NH⁷⁺ at a bond length of 0.2: bounding the mean inverse distance from the nucleus of charge 7 from both sides by a moment bootstrap

An electron moves around two fixed nuclei on the z axis: A, of charge 7, at z = −0.1, and B, of charge 1, at z = 0.1. Its distances are a from A and b from B. E is the ground-state energy. In atomic units, without the constant Coulomb energy between A and B,
  H = −∇²/2 + V, with V = −7/a − 1/b.
Take it as known from a trial state that E ≤ −28.9034. The trial state's other means are not bounds, however. The task is to bound the mean inverse distance from the nucleus of charge 7 in the exact state, without a basis set.

Use the prolate spheroidal coordinates λ = 5(a + b) and μ = 5(a − b), and let p = λ² − μ², so that λ ≥ 1, −1 ≤ μ ≤ 1 and V = 60μ/p − 80λ/p. The lowest state is unique and has no nodes, so it is a function of λ and μ. With Δ = ∇²,
  |∇λ|² = 100(λ² − 1)/p, |∇μ|² = 100(1 − μ²)/p, ∇λ·∇μ = 0, Δλ = 200λ/p, Δμ = −200μ/p.
The quantity to bound is the mean of O = 10λ/p − 10μ/p. In the trial state, which comes from a large variational calculation, this mean is about 7.20 (computed).

Let ψ be the lowest state, ⟨X⟩ the mean of X with weight |ψ|², and g = ∇ ln ψ. For any function f, ⟨f(H − E)⟩ = 0, which after integrating by parts reads
  ⟨f|g|²/2 + f(V − E) − Δf/4⟩ = 0.
For any vector field Y, integrating by parts gives
  ⟨Y·g + div Y/2⟩ = 0,
where div(h∇v) = ∇h·∇v + hΔv. Here Y and ∇f must stay bounded near the charges, have no jumps, and grow at most like a power, so that no boundary term is left. The bootstrap keeps a few of these identities, forgets that they come from a wave function, and allows any probability distribution of the configuration and of g that satisfies them. The bound is the most extreme mean of any allowed distribution. An identity that this distribution already satisfies can't improve it alone. One that it violates may not either, if other distributions tie with it. To prove a bound, add the identities with multipliers, so that f and Y become sums. Completing the square in g gives
  ⟨f(V − E) − Δf/4 + div Y/2 − |Y|²/(2f)⟩ ≤ 0, provided that f ≥ 0.
As f ≥ 0, this stays true with E raised to −28.9034. Call the function in these brackets U. Then if O + U ≥ C everywhere, ⟨O⟩ ≥ C, and if O − U ≤ C everywhere, ⟨O⟩ ≤ C. “Proved” means that this was verified rigorously for all configurations by Bernstein subdivision. Proved bounds are rounded outwards. Limits are for ε → 0⁺, and a vanishing probability can still add to a mean that is large there. The distributions are rounded, so they meet even the kept identities only to within about 3% of their terms.

Each round scans a list of 26 simple identities for single additions, taking each f with its matching Y. It also looks for groups, by adding all the identities up to some degree and, if they gain, dropping the least useful in turn. It sets aside additions that gain too little, are numerically doubtful, or would bring more than 6 new identities or 14 in all. Of the rest it keeps the one with the largest estimate of ln(old gap/new gap)/(n + 1), even if another has a better bound. Here n is the number of identities added, and the gap is to the trial state's mean of O. Any other additions shown are picked afterwards, and only if their bounds are worse and don't nearly tie. The tests on the distributions also come afterwards, and play no part in the choice.

First the lower bound. Start with (1) and (2):
  (1) f = 1: ⟨|g|²⟩/2 + 60⟨μ/p⟩ − 80⟨λ/p⟩ − E = 0.
  (2) Y = ∇λ: ⟨∇λ·g⟩ + 100⟨λ/p⟩ = 0.
With f = 0.17 and Y = 0.04∇λ, ⟨O⟩ ≥ 4.4 is proved.
The allowed distribution with the smallest ⟨O⟩ is about this one (computed), which no wave function has:
  probability 1 at λ = 1/ε + 1, μ = 0 (far away, in the midplane), with g = −0.235∇λ
  probability 0.45ε at λ = 1, μ = ε − 1 (at A), with g = −0.235∇λ

Round 1. Some of the candidate identities, tested on this distribution with E = −28.9034:
  (3) f = μ: ⟨μ|g|²⟩/2 + 50⟨μ/p⟩ − 80⟨λμ/p⟩ + 60⟨μ²/p⟩ − E⟨μ⟩ = 0.
    Here the left side is 0 − 11.3 + 18.0 + 13.5 + 0 ≈ 20.2.
  (4) Y = μ∇λ: ⟨μ∇λ·g⟩ + 100⟨λμ/p⟩ = 0.
    Here the left side is 0 − 22.5 ≈ −22.5.
  (5) f = λ: ⟨λ|g|²⟩/2 − 50⟨λ/p⟩ − 80⟨λ²/p⟩ + 60⟨λμ/p⟩ − E⟨λ⟩ = 0.
    Here the left side tends to +∞.
  (6) Y = λ∇λ: ⟨λ∇λ·g⟩ + 150⟨λ²/p⟩ − 50⟨1/p⟩ = 0.
    Here the left side tends to −∞.
  (7) Y = λ∇μ: ⟨λ∇μ·g⟩ − 100⟨λμ/p⟩ = 0.
    Here the left side is 0 + 22.5 ≈ 22.5.
  (8) Y = μ∇μ: ⟨μ∇μ·g⟩ + 50⟨1/p⟩ − 150⟨μ²/p⟩ = 0.
    Here the left side is 0 + 11.3 − 33.8 ≈ −22.5.
  (9) Y = ∇μ: ⟨∇μ·g⟩ − 100⟨μ/p⟩ = 0.
    Here the left side is 0 + 22.5 ≈ 22.5.
Adding identities to those kept so far would give (computed):
  (3) and (4): ⟨O⟩ ≥ 4.52
  (3), (4), (5), (6) and (7): ⟨O⟩ ≥ 6.77
  (8): ⟨O⟩ ≥ 4.75
  (9): ⟨O⟩ ≥ 5.51
Keep (3), (4), (5), (6) and (7). Leaving one of them out would give, for example (computed):
  (3), (4), (5) and (6) alone: ⟨O⟩ ≥ 5.68
  (3), (4), (5) and (7) alone: ⟨O⟩ ≥ 5.55
With f = 0.2 + 0.176λ + 0.05μ and Y = (0.147 + 0.13λ + 0.024μ)∇λ + 0.13λ∇μ, ⟨O⟩ ≥ 6.74 is proved.
The allowed distribution with the smallest ⟨O⟩ is about this one (computed), which no wave function has:
  probability 0.6 at λ = 2.83, μ = −0.7 (0.21 from A), with g = −0.751∇λ − 0.555∇μ
  probability 0.22 at λ = 2.2, μ = 1 (on the axis, 0.12 from B), with g = −0.717∇λ − 0.449∇μ
  probability 0.18 at λ = 1, μ = −0.45 (between A and B, 0.055 from A), with g = −0.753∇λ − 0.368∇μ

Round 2. Some of the candidate identities, tested on this distribution with E = −28.9034:
  (8) as above.
    Here the left side is 4.6 + 18.1 − 21.3 ≈ 1.4.
  (10) Y = μ²∇μ: ⟨μ²∇μ·g⟩ + 100⟨μ/p⟩ − 200⟨μ³/p⟩ = 0.
    Here the left side is −2.4 − 10.0 − 1.9 ≈ −14.3.
  (9) as above.
    Here the left side is −8.9 + 10.0 ≈ 1.1.
Adding identities to those kept so far would give (computed):
  (8): ⟨O⟩ ≥ 6.85
  (10): ⟨O⟩ ≥ 6.90
  (9): ⟨O⟩ ≥ 6.84
Keep (10). With f = 0.204 + 0.199λ + 0.057μ and Y = (0.157 + 0.148λ + 0.03μ)∇λ + (0.15λ − 0.012μ²)∇μ, ⟨O⟩ ≥ 6.89 is proved.
The allowed distribution with the smallest ⟨O⟩ is about this one (computed), which no wave function has:
  probability 0.44 at λ = 2.14, μ = 0.09 (0.21 from B), with g = −0.75∇λ − 0.505∇μ
  probability 0.33 at λ = 3.14, μ = −1 (on the axis, 0.21 from A), with g = −0.767∇λ − 0.595∇μ
  probability 0.14 at λ = 1, μ = −0.43 (between A and B, 0.057 from A), with g = −0.772∇λ − 0.39∇μ
  probability 0.09 at λ = 2.5, μ = 1 (on the axis, 0.15 from B), with g = −0.734∇λ − 0.479∇μ
  probability 0.062ε at λ = 1, μ = ε − 1 (at A), with g = −0.795∇λ − 0.399∇μ

Round 3. Some of the candidate identities, tested on this distribution with E = −28.9034:
  (11) f = μ²: ⟨μ²|g|²⟩/2 − 50⟨1/p⟩ + 150⟨μ²/p⟩ − 80⟨λμ²/p⟩ + 60⟨μ³/p⟩ − E⟨μ²⟩ = 0.
    Here the left side is 12.4 − 17.7 + 17.7 − 17.9 − 3.9 + 13.0 ≈ 3.6.
  (12) Y = μ²∇λ: ⟨μ²∇λ·g⟩ + 100⟨λμ²/p⟩ = 0.
    Here the left side is −32.1 + 22.4 ≈ −9.7.
  (13) Y = λμ∇λ: ⟨λμ∇λ·g⟩ + 150⟨λ²μ/p⟩ − 50⟨μ/p⟩ = 0.
    Here the left side is 58.0 − 48.8 + 5.8 ≈ 15.0.
  (14) f = λμ: ⟨λμ|g|²⟩/2 + 60⟨λμ²/p⟩ − 80⟨λ²μ/p⟩ − E⟨λμ⟩ = 0.
    Here the left side is −22.8 + 13.5 + 26.0 − 22.7 ≈ −6.0.
  (9) as above.
    Here the left side is −10.3 + 11.6 ≈ 1.3.
Adding identities to those kept so far would give (computed):
  (13): ⟨O⟩ ≥ 6.93
  (13) and (14): ⟨O⟩ ≥ 6.96
  (11) and (12): ⟨O⟩ ≥ 7.11
  (9): ⟨O⟩ ≥ 7.03
Keep (11) and (12). Leaving one of them out would give, for example (computed):
  (11) alone: ⟨O⟩ ≥ 6.91
  (12) alone: ⟨O⟩ ≥ 6.95
With f = 0.0725 + 0.1906λ + 0.1332μ − 0.059μ² and Y = (0.0558 + 0.143λ + 0.097μ − 0.052μ²)∇λ + (0.12λ − 0.048μ²)∇μ, ⟨O⟩ ≥ 7.107 is proved.
The allowed distribution with the smallest ⟨O⟩ is about this one (computed), which no wave function has:
  probability 0.425 at λ = 2.9, μ = −0.5 (0.24 from A), with g = −0.752∇λ − 0.618∇μ
  probability 0.22 at λ = 2.47, μ = −0.84 (0.16 from A), with g = −0.746∇λ − 0.674∇μ
  probability 0.21 at λ = 2.29, μ = 0.56 (0.17 from B), with g = −0.746∇λ − 0.46∇μ
  probability 0.085 at λ = 1, μ = 0.17 (between A and B, 0.083 from B), with g = −0.753∇λ − 0.418∇μ
  probability 0.06 at λ = 1, μ = −0.76 (between A and B, 0.024 from A), with g = −0.744∇λ − 0.722∇μ

Round 4. Some of the candidate identities, tested on this distribution with E = −28.9034:
  (15) Y = λμ∇μ: ⟨λμ∇μ·g⟩ + 50⟨λ/p⟩ − 150⟨λμ²/p⟩ = 0.
    Here the left side is 6.1 + 28.9 − 33.6 ≈ 1.4.
  (8) as above.
    Here the left side is 3.8 + 18.3 − 21.0 ≈ 1.1.
  (9) as above.
    Here the left side is −12.5 + 13.0 ≈ 0.5.
  (16) f = λ²: ⟨λ²|g|²⟩/2 + 50⟨1/p⟩ − 150⟨λ²/p⟩ − 80⟨λ³/p⟩ + 60⟨λ²μ/p⟩ − E⟨λ²⟩ = 0.
    Here the left side is 165 + 18 − 171 − 210 − 24 + 178 ≈ −44.
  (17) Y = λ²∇λ: ⟨λ²∇λ·g⟩ + 200⟨λ³/p⟩ − 100⟨λ/p⟩ = 0.
    Here the left side is −409 + 525 − 58 ≈ 58.
Adding identities to those kept so far would give (computed):
  (15): ⟨O⟩ ≥ 7.112
  (8): ⟨O⟩ ≥ 7.133
  (9): ⟨O⟩ ≥ 7.166
  (16) and (17): no gain (meaning under about 1% of what is left to gain)
Keep (9). With f = 0.3775 + 0.18414λ + 0.1604μ − 0.057μ² and Y = (0.27335 + 0.14λ + 0.115μ − 0.05μ²)∇λ + (0.2 + 0.118λ − 0.054μ²)∇μ, ⟨O⟩ ≥ 7.164 is proved.

Now the upper bound. Start with (1) and (2).
With f = 0.14 and Y = 0.4∇λ, ⟨O⟩ ≤ 54 is proved.

Round 1. Adding identities to those kept so far would give (computed):
  (9): ⟨O⟩ ≤ 10
  (7): ⟨O⟩ ≤ 23
Keep (9). With f = 0.333 and Y = 0.367∇λ + 0.3∇μ, ⟨O⟩ ≤ 10.6 is proved.

Round 2. Adding identities to those kept so far would give (computed):
  (5) and (6): no gain
  (8): ⟨O⟩ ≤ 8.3
  (3) and (4): ⟨O⟩ ≤ 8.6
  (11) and (12): ⟨O⟩ ≤ 8.5
Keep (8). With f = 0.99 and Y = 0.84∇λ + (0.7 − 0.07μ)∇μ, ⟨O⟩ ≤ 8.36 is proved.
The allowed distribution with the largest ⟨O⟩ is about this one (computed), which no wave function has:
  probability 0.87 at λ = 1.75, μ = −0.64 (0.11 from A), with g = −0.848∇λ − 0.752∇μ
  probability 0.13 at λ = 1.76, μ = 1 (on the axis, 0.076 from B), with g = −0.848∇λ − 0.636∇μ

Round 3. Some of the candidate identities, tested on this distribution with E = −28.9034:
  (10) as above.
    Here the left side is −6.0 − 14.8 + 4.8 ≈ −16.0.
  (7) as above.
    Here the left side is −25.5 + 25.8 ≈ 0.3.
Adding identities to those kept so far would give (computed):
  (10): ⟨O⟩ ≤ 7.98
  (7): no gain
Keep (10). With f = 1.417 and Y = 1.15∇λ + (0.98 − 0.1μ − 0.03μ²)∇μ, ⟨O⟩ ≤ 8 is proved.
The allowed distribution with the largest ⟨O⟩ is about this one (computed), which no wave function has:
  probability 0.71 at λ = 1.78, μ = −0.32 (0.15 from A), with g = −0.812∇λ − 0.712∇μ
  probability 0.23 at λ = 1.8, μ = −1 (on the axis, 0.080 from A), with g = −0.812∇λ − 0.741∇μ
  probability 0.06 at λ = 1.8, μ = 1 (on the axis, 0.080 from B), with g = −0.812∇λ − 0.6∇μ

Round 4. Some of the candidate identities, tested on this distribution with E = −28.9034:
  (15) as above.
    Here the left side is 8.4 + 32.3 − 41.3 ≈ −0.6.
  (5) as above.
    Here the left side is 56.1 − 32.3 − 92.3 − 16.1 + 51.6 ≈ −33.0.
  (6) as above.
    Here the left side is −115 + 173 − 18 ≈ 40.
  (3) as above.
    Here the left side is −12.6 − 7.5 + 21.5 + 9.2 − 11.5 ≈ −0.9.
  (4) as above.
    Here the left side is 26.9 − 26.9 ≈ 0.0.
  (16) as above.
    Here the left side is 100 + 18 − 173 − 165 − 29 + 92 ≈ −157.
  (7) as above.
    Here the left side is −26.3 + 26.9 ≈ 0.6.
Adding identities to those kept so far would give (computed):
  (15): no gain
  (5) and (6): no gain
  (3), (4), (5), (6), (7) and (16): ⟨O⟩ ≤ 7.37
Keep (3), (4), (5), (6), (7) and (16). Leaving one of them out would give, for example (computed):
  (3), (4), (5), (6) and (16) alone: ⟨O⟩ ≤ 7.50
  (3), (4), (5), (6) and (7) alone: ⟨O⟩ ≤ 7.84
With f = 1.9299 − 0.147λ − 0.248μ + 0.005λ² and Y = (1.4229 − 0.08λ − 0.18μ)∇λ + (1.18 − 0.09λ − 0.27μ − 0.021μ²)∇μ, ⟨O⟩ ≤ 7.38 is proved.

Together, 7.164 ≤ ⟨O⟩ ≤ 7.38.